Heisenberg network of six spins with a mode that stretches two bonds

With Pauli matrices X, Y, Z, and no cut-off on the quanta, whose energy is the unit,
H = h + a†a + gV(a + a†), g = 0.2,
h = 0.5(Z₁ + Z₂ + Z₃ + Z₄ + Z₅ + Z₆) + 0.25(X₁X₂ + Y₁Y₂ + Z₁Z₂ + X₁X₃ + Y₁Y₃ + Z₁Z₃ + X₁X₆ + Y₁Y₆ + Z₁Z₆ + X₂X₃ + Y₂Y₃ + Z₂Z₃ + X₂X₄ + Y₂Y₄ + Z₂Z₄ + X₂X₅ + Y₂Y₅ + Z₂Z₅ + X₂X₆ + Y₂Y₆ + Z₂Z₆ + X₃X₄ + Y₃Y₄ + Z₃Z₄ + X₃X₅ + Y₃Y₅ + Z₃Z₅ + X₃X₆ + Y₃Y₆ + Z₃Z₆ + X₄X₅ + Y₄Y₅ + Z₄Z₅ + X₄X₆ + Y₄Y₆ + Z₄Z₆ + X₅X₆ + Y₅Y₆ + Z₅Z₆),
V = X₂X₆ + Y₂Y₆ + Z₂Z₆ + X₃X₅ + Y₃Y₅ + Z₃Z₅.
Enclose the lowest energy E.

Bounds, which may include a small safety margin, are rounded outwards (lower ones down, upper ones up). Gaps come from the printed numbers.

h has the lowest level −2.750. With |A|² = A†A, dropping |a + gV|² leaves h − 0.04V² ≥ −4.031, where
V² = 6 − 2(X₂X₆ + Y₂Y₆ + Z₂Z₆ + X₃X₅ + Y₃Y₅ + Z₃Z₅) + 2(X₂X₃X₅X₆ + X₂Y₃Y₅X₆ + X₂Z₃Z₅X₆ + Y₂X₃X₅Y₆ + Y₂Y₃Y₅Y₆ + Y₂Z₃Z₅Y₆ + Z₂X₃X₅Z₆ + Z₂Y₃Y₅Z₆ + Z₂Z₃Z₅Z₆).
The bound ignores the commutators
C = [h, V] = −0.5i(X₁Y₃Z₅ − X₁Z₃Y₅ − Y₁X₃Z₅ + Y₁Z₃X₅ + Z₁X₃Y₅ − Z₁Y₃X₅),
D = [V, C] = −2(X₁X₃ + Y₁Y₃ + Z₁Z₃ − X₁X₅ − Y₁Y₅ − Z₁Z₅),
C†C = 1.5 − 0.5(X₁X₃ + Y₁Y₃ + Z₁Z₃ + X₁X₅ + Y₁Y₅ + Z₁Z₅ + X₃X₅ + Y₃Y₅ + Z₃Z₅).

Eigenstates have ⟨[H, Va]⟩ = ⟨(C − V)a − gV²⟩ = 0. Adding cg times this and its adjoint turns the square into |a + g(1 − c)V − gcC|², and leaves h − g²[(1 + c²)V² − c(1 − c)D + c²C†C]. Its lowest level, a lower bound on E for any c, is at least −4.030 at c = 0.01, −4.029 at 0.02, −4.029 at 0.03, −4.029 at 0.05 and −4.036 at 0.1 (near the best of eleven values tried, 20 ms in all). For c = 0.03 the operator is
h − 0.040036V² + 0.001164D − 0.000036C†C = −0.24027 + 0.5(Z₁ + Z₂ + Z₃ + Z₄ + Z₅ + Z₆) + 0.25(X₁X₂ + Y₁Y₂ + Z₁Z₂ + X₁X₆ + Y₁Y₆ + Z₁Z₆ + X₂X₃ + Y₂Y₃ + Z₂Z₃ + X₂X₄ + Y₂Y₄ + Z₂Z₄ + X₂X₅ + Y₂Y₅ + Z₂Z₅ + X₃X₄ + Y₃Y₄ + Z₃Z₄ + X₃X₆ + Y₃Y₆ + Z₃Z₆ + X₄X₅ + Y₄Y₅ + Z₄Z₅ + X₄X₆ + Y₄Y₆ + Z₄Z₆ + X₅X₆ + Y₅Y₆ + Z₅Z₆) + 0.24769(X₁X₃ + Y₁Y₃ + Z₁Z₃) + 0.002346(X₁X₅ + Y₁Y₅ + Z₁Z₅) + 0.330072(X₂X₆ + Y₂Y₆ + Z₂Z₆) + 0.33009(X₃X₅ + Y₃Y₅ + Z₃Z₅) − 0.080072(X₂X₃X₅X₆ + X₂Y₃Y₅X₆ + X₂Z₃Z₅X₆ + Y₂X₃X₅Y₆ + Y₂Y₃Y₅Y₆ + Y₂Z₃Z₅Y₆ + Z₂X₃X₅Z₆ + Z₂Y₃Y₅Z₆ + Z₂Z₃Z₅Z₆).

The adiabatic bound works with the coordinate q = (a + a†)/2 instead. The zero-point energy of an oscillator of frequency κ gives a†a ≥ (1 − κ²)q² − (1 − κ)/2, and what is left can be minimized at each q. The lowest level of h + 0.4qV is concave in q, so it lies above its chords, and its slope is at most 2.4 in size. At q = −1.4, −1.2, …, 1.4 it is at least −3.871, −3.711, −3.551, −3.391, −3.231, −3.071, −2.911, −2.751, −3.154, −3.593, −4.048, −4.511, −4.978, −5.449, −5.922. With κ = 0.15 the worst piece is −2.611 − 2.365q + 0.9775q² − 0.425, at q ≈ 1.210, so E ≥ −4.467. A finer and wider grid gives −4.467 at κ = 0.15, and a coherent state at q = 1.2 gives E ≤ −4.008.

Ritz gives −3.426 with 1 quantum, −3.754 with 2, −3.977 with 4 and −4.01438 with 8. From below, E ≥ x if every 64×64 pivot Fₙ = h + n − x − (n + 1)g²VFₙ₊₁⁻¹V is positive, where a completed square shows Fₙ ≥ n/2 for large n. With that and Ritz at 21 quanta, E is in [−4.0144965, −4.0144964] (0.1 s). Relative to the shift from h's level (≈ 1.26) the gaps are 1.3% (square), 1.2% (commutator) and 36% (adiabatic).

uncertified means | h | V² | D | C†C
lowest level at c = 0 | −2.65 | 34.58 | 2.76 | 2.99
at c = 0.03 | −2.65 | 34.63 | 2.71 | 2.99
Ritz state, with ⟨a†a⟩ ≈ 1.4 | −2.63 | 34.96 | 2.32 | 2.99

As g varies, with the lower bounds on the left:
g | square | commutator (c) | adiabatic (κ) | E | coherent state
0.05 | −2.816 | −2.816 (0.05) | −3.016 (0.75) | [−2.813, −2.812] | −2.807
0.1 | −3.034 | −3.032 (0.05) | −3.365 (0.5) | [−3.023, −3.022] | −3.012
0.15 | −3.435 | −3.433 (0.05) | −3.836 (0.3) | [−3.420, −3.419] | −3.410
0.2 | −4.031 | −4.029 (0.03) | −4.467 (0.15) | [−4.015, −4.014] | −4.008
0.3 | −5.791 | −5.790 (0.02) | −6.259 (0.1) | [−5.779, −5.778] | −5.776
0.4 | −8.292 | −8.291 (0.01) | −8.772 (0.05) | [−8.283, −8.282] | −8.282